A moment bootstrap for the Hubbard model on the ladder with unequal legs at n = 1

Spin-½ electrons move on an infinite one-dimensional lattice with sites A and B in each cell. Each cell's bonds, with the far end's cell offset in brackets, are of three types:
  α (one leg): A–A(1), with t = 1
  β (the other leg): B–B(1), with t = 0.3
  γ (rungs): A–B, with t = 1
Each site has three bonds.

  H = −Σ_bonds t T_ij + Σ_sites (U/2) q_i²,

with T_ij = Σ_σ (c†_iσ c_jσ + h.c.) and q_i = n_i − 1. Here U = 4. There is n = 1 electron per site, and e is the ground-state energy per site. Which families of operators raise the lower bound on e most?

Bounds on e are rounded outwards (lower ones down, upper ones up). Gaps and percentages come from the rounded bounds.

For any operators O_a, the matrix ⟨O_a† O_b⟩ is positive semidefinite. The expectation values (moments) of a ground state averaged over the symmetries of H, particle–hole included, obey this. So the least energy of all symmetric moments that do, and that have the given density, is a lower bound, which a sum of squares certifies. Sites are named by position, so B1 is site B of cell 1. The equations of motion
  [c↑(A1), H] = −[c↑(A0) + c↑(B1) + c↑(A2)] + 4(n↓(A1) − ½) c↑(A1),
  [c↑(B1), H] = −0.3 [c↑(B0) + c↑(B2)] − c↑(A1) + 4(n↓(B1) − ½) c↑(B1)
suggest which O to try.

Positive density matrices on single bonds, kept throughout, give e ≥ −1.5080. At that optimum the amplitudes g = ⟨c†_i↑ c_j↑⟩ around site A have Σg² = 3 × 0.4585² ≈ 0.631, above Pauli's limit ⟨n↑⟩(1 − ⟨n↑⟩) = 0.500 × 0.500 ≈ 0.250. Operators are taken from windows: those of radius 0 to 3, counted in bonds, around the site B0 hold 1, 4, 8 and 12 sites. Taking as O every c_i and c†_i in the largest window gives −0.9861. That optimum has Σg² = 3 × 0.249² ≈ 0.186. The site is empty, spin up, spin down or doubly occupied with probabilities 0.033, 0.467, 0.467 and 0.033, for which Cauchy–Schwarz allows 0.467(√0.033 + √0.033)² ≈ 0.062, so no state has these moments. Adding b_iσ = (2n_i,−σ − 1)c_iσ gives −0.6397. With windows of radius 0, 1, 2 and 3 this bound is −1.5080, −1.2561, −0.6455 and −0.6397.

Upper bounds come from trial states. Uncorrelated sites, filled at random so as to minimize just the on-site terms, have energy 0. A Hartree–Fock state in a doubled cell (local spins up to 0.44, hardly any net spin) gives e ≤ −0.4618. Matrix-product states of bond dimension 16, 40 and 100 give e ≤ −0.5313, −0.5354 and −0.5358. A gap is the distance from a lower bound to −0.5358, relative to the energy 0.5358 gained over the uncorrelated sites.

Each round now tries every remaining family and keeps the best. One-site operators fill the window of radius 3, and the others that of radius 2, which has 9 bonds. Here a pair i, j is a bond; a triple i, j, k is any three connected sites; l is two bonds from i; S is the spin. Adjoints and all spin components are included. The 4-site ρ is the density matrix of the sites A0 B0 A1 B1. A ground state also has ⟨[H, O]⟩ = 0, which is tried for number-conserving O of low degree whose equation needs no new moments. Trials above a size limit were skipped. Each entry is the rise of the rounded lower bound, in percent of the distance 0.1039 from −0.6397 to the upper bound, and 0 stands for anything under 0.05.
family | new moments at first | round 1 | round 2 | round 3 | round 4 | round 5 | round 6
{n_i, n_i², S_i, c†_i c_j} | 110 | 0 | 0 | 0 | 0 | 0 | 0
{c_i c_i, c_i c_j} | 41 | 0 | 0 | 0 | 0 | 0 | 0
q_i c_j | 66 | 9.6 | 0.6 | 1.0 | 0.4 | 0.6 | 0.6
S_i c_j | 83 | 65.2 | kept | kept | kept | kept | kept
c†_i c_j c_j | 64 | 5.0 | 0.5 | 0.8 | 0.6 | 0.9 | kept
S_i S_j | 34 | 0 | 0 | 0 | 0 | 0 | 0
q_i q_j | 16 | 0 | 0 | 0 | 0 | 0 | 0
S_i b_j | 83 | 19.2 | 7.0 | 5.6 | kept | kept | kept
q_i b_j | 66 | 11.2 | 0.2 | 0.5 | 0.3 | 0.4 | 0.5
c†_i c_j c_k | 529 | 13.9 | 5.6 | 3.2 | not tried | not tried | not tried
q_i q_j c_k | 364 | 0 | 0 | 0 | 0.1 | 0.3 | 0.2
S_i c_l | 107 | 43.2 | 10.5 | kept | kept | kept | kept
4-site ρ | 260 | 3.8 | 2.4 | 0.3 | 0.7 | kept | kept
⟨[H, O]⟩ = 0 | 0 | 0 | 0.2 | 0.1 | 0 | 0.1 | 0.1
Most of what S_i c_l offered in round 1 is also supplied by S_i c_j.

In the ladder each row adds to those above it. The last columns are some uncertified means at one optimum. Sums and limits use their unrounded values.
added | moments | largest matrix | seconds for this solve alone | lower bound | gap | q_i² on A | T_ij on α | T_ij on β | T_ij on γ | S_i·S_j on α | Σg² | its Cauchy–Schwarz limit
bonds only | 20 | 4 | <0.1 | −1.5080 | 181% | 0.301 | 1.834 | 1.834 | 1.834 | −0.525 | 0.631 | 0.210
c_i | 25 | 12 | <0.1 | −0.9861 | 84% | 0.066 | 0.995 | 0.824 | 0.995 | −0.700 | 0.186 | 0.062
b_i | 41 | 24 | <0.1 | −0.6397 | 19% | 0.201 | 0.797 | 0.206 | 1.015 | −0.400 | 0.144 | 0.161
S_i c_j | 124 | 42 | <0.1 | −0.5720 | 6.8% | 0.217 | 0.758 | 0.182 | 0.994 | −0.222 | 0.134 | 0.170
S_i c_l | 270 | 62 | 0.1 | −0.5611 | 4.7% | 0.219 | 0.754 | 0.145 | 0.984 | −0.203 | 0.132 | 0.171
S_i b_j | 473 | 80 | 0.3 | −0.5553 | 3.6% | 0.221 | 0.743 | 0.118 | 0.996 | −0.193 | 0.131 | 0.172
4-site ρ | 690 | 80 | 0.7 | −0.5546 | 3.5% | 0.222 | 0.742 | 0.117 | 0.997 | −0.193 | 0.131 | 0.173
c†_i c_j c_j | 828 | 98 | 0.9 | −0.5537 | 3.3% | 0.222 | 0.744 | 0.116 | 0.994 | −0.194 | 0.131 | 0.173
q_i c_j | 988 | 116 | 1 | −0.5531 | 3.2% | 0.222 | 0.744 | 0.115 | 0.993 | −0.195 | 0.131 | 0.173
A spin with three neighbours has Σ_j S_i·S_j ≥ −1.25. In the row 'b_i', site A holds a spin with probability 0.798, which allows −0.998, yet the sum is −1.372. The later rows respect this to 0.01 at that site.

From the bound −0.5531 after round 6, leaving out c_i costs 0.0412; b_i costs 0.0341; S_i c_j costs 0.0073; S_i c_l costs 0.0057; S_i b_j costs 0.0045; 4-site ρ costs 0.0011; c†_i c_j c_j costs 0.0009; q_i c_j costs 0.0006.

The gap 0.0173 of the best bound splits among the terms of H by the difference of their uncertified means:
term | coefficient per site | mean in the bound | in the best trial state | part of the gap
q_i² on A | 1 | 0.22216 | 0.21460 | −0.00756
q_i² on B | 1 | 0.11075 | 0.11677 | 0.00602
T_ij on α bonds | −0.5 | 0.74445 | 0.64261 | 0.05092
T_ij on β bonds | −0.15 | 0.11492 | 0.02720 | 0.01316
T_ij on γ bonds | −0.5 | 0.99292 | 1.08357 | −0.04533
These approximate parts add up to 0.01721.

Result: −0.5531 ≤ e ≤ −0.5358, a gap of 3.2%. The best mean-field energy found, −0.4618, is too high by 0.0740 to 0.0913.